The spinless Salpeter equation for a particle of mass 5 in a power-law potential

In the continuum in three dimensions (ħ = c = 1), H = √(p² + 25) + V(r), with V = r^(7/2). Bound the lowest level E for ℓ = 0, 1 and 2. Gaps are relative to the kinetic energy, without the rest mass.

Bounds are rounded outwards (lower ones down, upper ones up). Gaps and other percentages come from the printed numbers.

Two local substitutes for the root give lower bounds. One is Herbst's inequality, which in the sector ℓ is |p| ≥ C/r with C = 2Γ(ℓ/2 + 1)²/Γ(ℓ/2 + ½)². It's applied after √(p² + 25) ≥ s|p| + 5√(1 − s²) for any s in [0, 1]. The other uses that the square root is operator monotone: for any φ(r), 25 + p² ≥ M = 25 + φ′ + (2ℓ + 2)φ/r − φ², so H ≥ V + √M if M ≥ 0. From above, the root lies below each tangent (25 + p² + μ²)/(2μ), which gives a Schrödinger operator, and Ritz's method can take it exactly in momentum space. All bounds are proved in interval arithmetic. Brackets show the gap to the best bound on the other side.

For ℓ = 0, where the kinetic energy is about 0.522 (uncertified):
- With C = 2/π and s = 0.25, V + 0.25C/r ≥ 0.4066, with its minimum at r ≈ 0.50, and the mass adds about 4.8412, so E ≥ 5.247 (106%).
- φ = 14r/(4 + r²) gives M = 25 + 42/(4 + r²) − 224r²/(4 + r²)² and E ≥ 5.663 (26%), tightest at r ≈ 0.69.
- φ = 27r/(4 + r²) − 4r/(1 + r²) gives M = 25 − 12/(1 + r²) + 81/(4 + r²) − 8r²/(1 + r²)² + 216r²/((1 + r²)(4 + r²)) − 783r²/(4 + r²)² and E ≥ 5.760 (7.7%), tightest at r ≈ 0.77.
- The best φ solves a Klein–Gordon problem: a validated node count shows 25 + p² ≥ max(5.7975 − V, 0)², so E ≥ 5.7975 (0.52%).
- The nonrelativistic tangent μ = 5 adds 5 to the level of p²/10 + V, at most 0.83960, so E ≤ 5.8396 (8.1%).
- The tangent μ = 5.53 adds about 5.02540 to the level of p²/11.06 + V, at most 0.78746, so E ≤ 5.8129 (3.0%).
- The radial function e^(−2.8r) has ⟨V⟩ ≈ 0.34636 and ⟨p²⟩ = 7.84, so Jensen's inequality would put its kinetic term below 5.73062. Its momentum density, ∝ p²/(p² + 7.84)⁴, gives about 5.66590, so E ≤ 6.0123 (41%).
- Polynomials of 4, 6 and 8 terms times e^(−8r) give E ≤ 5.8266, 5.8019 and 5.8002 (0.9 s).
So 5.7975 ≤ E ≤ 5.8002, a gap of 0.52%.

For ℓ = 1, where the kinetic energy is about 0.946 (uncertified):
- With C = π/2 and s = 0.42, V + 0.42C/r ≥ 1.229, with its minimum at r ≈ 0.69, and the mass adds about 4.5376, so E ≥ 5.766 (71%).
- φ = 17r/(4 + r²) gives M = 25 + 85/(4 + r²) − 323r²/(4 + r²)² and E ≥ 6.264 (18%), tightest at r ≈ 0.81.
- φ = 30r/(4 + r²) − 4.37r/(1 + r²) gives M = 25 − 21.85/(1 + r²) + 150/(4 + r²) − 10.3569r²/(1 + r²)² + 262.2r²/((1 + r²)(4 + r²)) − 960r²/(4 + r²)² and E ≥ 6.375 (6.3%), tightest at r ≈ 0 and 0.86.
- The best φ gives E ≥ 6.4306 (0.45%).
- The nonrelativistic tangent μ = 5 adds 5 to the level of p²/10 + V, at most 1.54251, so E ≤ 6.5426 (12%).
- The tangent μ = 5.95 adds about 5.07584 to the level of p²/11.9 + V, at most 1.38087, so E ≤ 6.4568 (2.8%).
- The radial function r e^(−3.7r) has ⟨V⟩ ≈ 0.53048 and ⟨p²⟩ = 13.69, so Jensen's inequality would put its kinetic term below 6.22013. Its momentum density, ∝ p⁴/(p² + 13.69)⁶, gives about 6.13868, so E ≤ 6.6692 (25%).
- Polynomials of 4, 6 and 8 terms times r e^(−8r) give E ≤ 6.44318, 6.43570 and 6.43481 (0.9 s).
So 6.4306 ≤ E ≤ 6.43481, a gap of 0.45%. The last Ritz step gained 21% of that.

For ℓ = 2, where the kinetic energy is about 1.40 (uncertified):
- With C = 8/π and s = 0.54, V + 0.54C/r ≥ 2.175, with its minimum at r ≈ 0.81, and the mass adds about 4.208, so E ≥ 6.38 (52%).
- φ = 20r/(4 + r²) gives M = 25 + 140/(4 + r²) − 440r²/(4 + r²)² and E ≥ 6.91 (14%), tightest at r ≈ 0.90.
- φ = 32r/(4 + r²) − 4.52r/(1 + r²) gives M = 25 − 31.64/(1 + r²) + 224/(4 + r²) − 11.3904r²/(1 + r²)² + 289.28r²/((1 + r²)(4 + r²)) − 1088r²/(4 + r²)² and E ≥ 7.023 (5.9%), tightest at r ≈ 0 and 0.89.
- The best φ gives E ≥ 7.1004 (0.40%).
- The nonrelativistic tangent μ = 5 adds 5 to the level of p²/10 + V, at most 2.32013, so E ≤ 7.3202 (16%).
- The tangent μ = 6.4 adds about 5.15313 to the level of p²/12.8 + V, at most 1.98284, so E ≤ 7.1360 (2.5%).
- The radial function r² e^(−4.4r) has ⟨V⟩ ≈ 0.77860 and ⟨p²⟩ = 19.36, so Jensen's inequality would put its kinetic term below 6.66034. Its momentum density, ∝ p⁶/(p² + 19.36)⁸, gives about 6.56927, so E ≤ 7.3479 (18%).
- Polynomials of 4, 6 and 8 terms times r² e^(−8r) give E ≤ 7.1232, 7.1073 and 7.1060 (0.9 s).
So 7.1004 ≤ E ≤ 7.1060, a gap of 0.40%. The last Ritz step gained 23% of that.

The step from ℓ = 0 to ℓ = 1 is therefore between 0.6304 and 0.6374.